Free energy of a spin-1/2 Heisenberg cluster of seven sites

Quantum spins a, b, c, d, e, f, g of size 1/2 have H = ΣJ S·S′ = a·b + b·c + b·d + b·e − 2 (a·d + a·e + c·f + c·g + f·g). With ħ and Boltzmann's constant 1, bound F = −T ln Z at T = 2.

Bounds are rounded outwards (lower ones down, upper ones up), and the gaps between them come from the printed numbers.

There are 2⁷ = 128 states. With X = S(S + 1) = 3/4, the means mₙ of Hⁿ over them are m₁ = 0, m₂ = ΣJ²XX′/3 = (4×(3/4)² + 5×4×(3/4)²)/3 = 9/2 and, with three triangles, abd, abe and cfg, m₃ = (2/3)ΣΠ(JX) − ΣJ³XX′/6 = (2/3)(−2×27/32 − 27/8) − (−81/4)/6 = 0. Exact integer traces give the next ones as 1491/32, 15/16, 20055/32, 2499/128.

Adding angular momenta, b·(a + c + d + e) ≥ −3/2, −2 a·(d + e) ≥ −1, −2 f·(c + g) ≥ −1 and −2 c·g ≥ −1/2, so H ≥ −4. Likewise b·(a + c + d + e) ≤ 1, −2 a·(d + e) ≤ 2 and −2 (c·f + c·g + f·g) ≤ 3/2, so H ≤ 9/2.

Z/128 is the mean over the spectrum of φ(x) = exp(−(1/2)x), whose derivatives alternate in sign. A Gauss, Radau or Lobatto rule replaces the spectrum by a few weighted nodes with the same first K moments. It fixes none, one or both of those two ends as nodes, and the others are the roots of an orthogonal polynomial. By Hermite's remainder it overestimates Z if it has a node at −4, and otherwise underestimates it.
K = 2: Radau gives (9/41) φ(−4) + (32/41) φ(9/8) ≈ 1.6220 + 0.4447, so F ≥ −11.156.
   Radau gives (9/11) φ(−1) + (2/11) φ(9/2) ≈ 1.349 + 0.019, so F ≤ −10.330.
K = 3: Lobatto gives (63/425) φ(−4) + (243/325) φ(1/6) + (23/221) φ(9/2) ≈ 1.0953 + 0.6879 + 0.0110, so F ≥ −10.874.
   Gauss, from the roots of 2x² − 9, gives 0.5000 φ(−3√2/2) + 0.5000 φ(3√2/2) ≈ 1.444 + 0.173, so F ≤ −10.665.
K = 4: Radau, from the roots of 1104x² − 2248x − 2439, gives 0.10443 φ(−4) + 0.5849 φ(−0.7835) + 0.3107 φ(2.820) ≈ 0.772 + 0.865 + 0.076, so F ≥ −10.781.
   Radau, from the roots of 168x² + 281x − 475, gives 0.3391 φ(−19/7) + 0.5939 φ(25/24) + (562/8383) φ(9/2) ≈ 1.317 + 0.353 + 0.007, so F ≤ −10.738.
K = 5: Lobatto, from the roots of 52272x² − 25536x − 128965, gives 0.0861904 φ(−4) + 0.456230 φ(−1.34535) + 0.41279 φ(1.8339) + 0.04479 φ(9/2) ≈ 0.63687 + 0.89397 + 0.16501 + 0.00472, so F ≥ −10.766.
   Gauss, from the roots of 13488x³ − 480x² − 139657x + 2160, gives 0.2193 φ(−3.208) + 0.5654 φ(0.01547) + 0.2153 φ(3.228) ≈ 1.0906 + 0.5610 + 0.0429, so F ≤ −10.758.
K = 6: Radau, from the roots of x³ − 2.7742x² − 4.7776x + 6.2105, gives 0.075525 φ(−4) + 0.34192 φ(−1.7993) + 0.4469 φ(0.9535) + 0.1357 φ(3.620) ≈ 0.5581 + 0.8407 + 0.2774 + 0.0222, so F ≥ −10.764.
   Radau, from the roots of x³ + 1.9257x² − 7.0737x − 5.3852, gives 0.1568 φ(−3.505) + 0.4881 φ(−0.6799) + 0.3198 φ(2.260) + 0.03531 φ(9/2) ≈ 0.905 + 0.686 + 0.103 + 0.004, so F ≤ −10.762.

Twenty traces took <0.01 s. Gaps are relative to −T ln 128 − F, which is 1.06 at the last row's midpoint.
K | F ≥ | F ≤ | gap
6 | −10.7634 | −10.7623 | 0.10%
7 | −10.76314 | −10.76301 | 0.012%
8 | −10.763061 | −10.763048 | 0.0012%
9 | −10.7630557 | −10.7630544 | 0.00012%
10 | −10.763054931 | −10.763054830 | 9.5×10⁻⁶%
For the lower bound at K = 6, the bond-by-bond floor −11/2 gives −10.7647, and the floor −3.96 from a certified diagonalization gives −10.7634.

The susceptibility has χT = tr M²e^(−H/T)/Z, with M = ΣSᶻ. The same rules bound that trace, on the spectrum weighted by M², and it is divided by the opposite bound on Z. The mean of M² over all states is ΣX/3 = 7/4, that of M²H is (2/9)ΣJXX′ = −3/4, and higher powers of H give 7, −57/8, 8837/128, −12131/128. With K = 12:
T | F ≥ | F ≤ | χT ≥ | χT ≤
8 | −39.097 | −39.096 | 1.836 | 1.837
4 | −19.962 | −19.961 | 1.904 | 1.905
2 | −10.764 | −10.763 | 1.988 | 1.989
1 | −6.696 | −6.695 | 2.050 | 2.051
1/2 | −5.113 | −5.111 | 2.179 | 2.181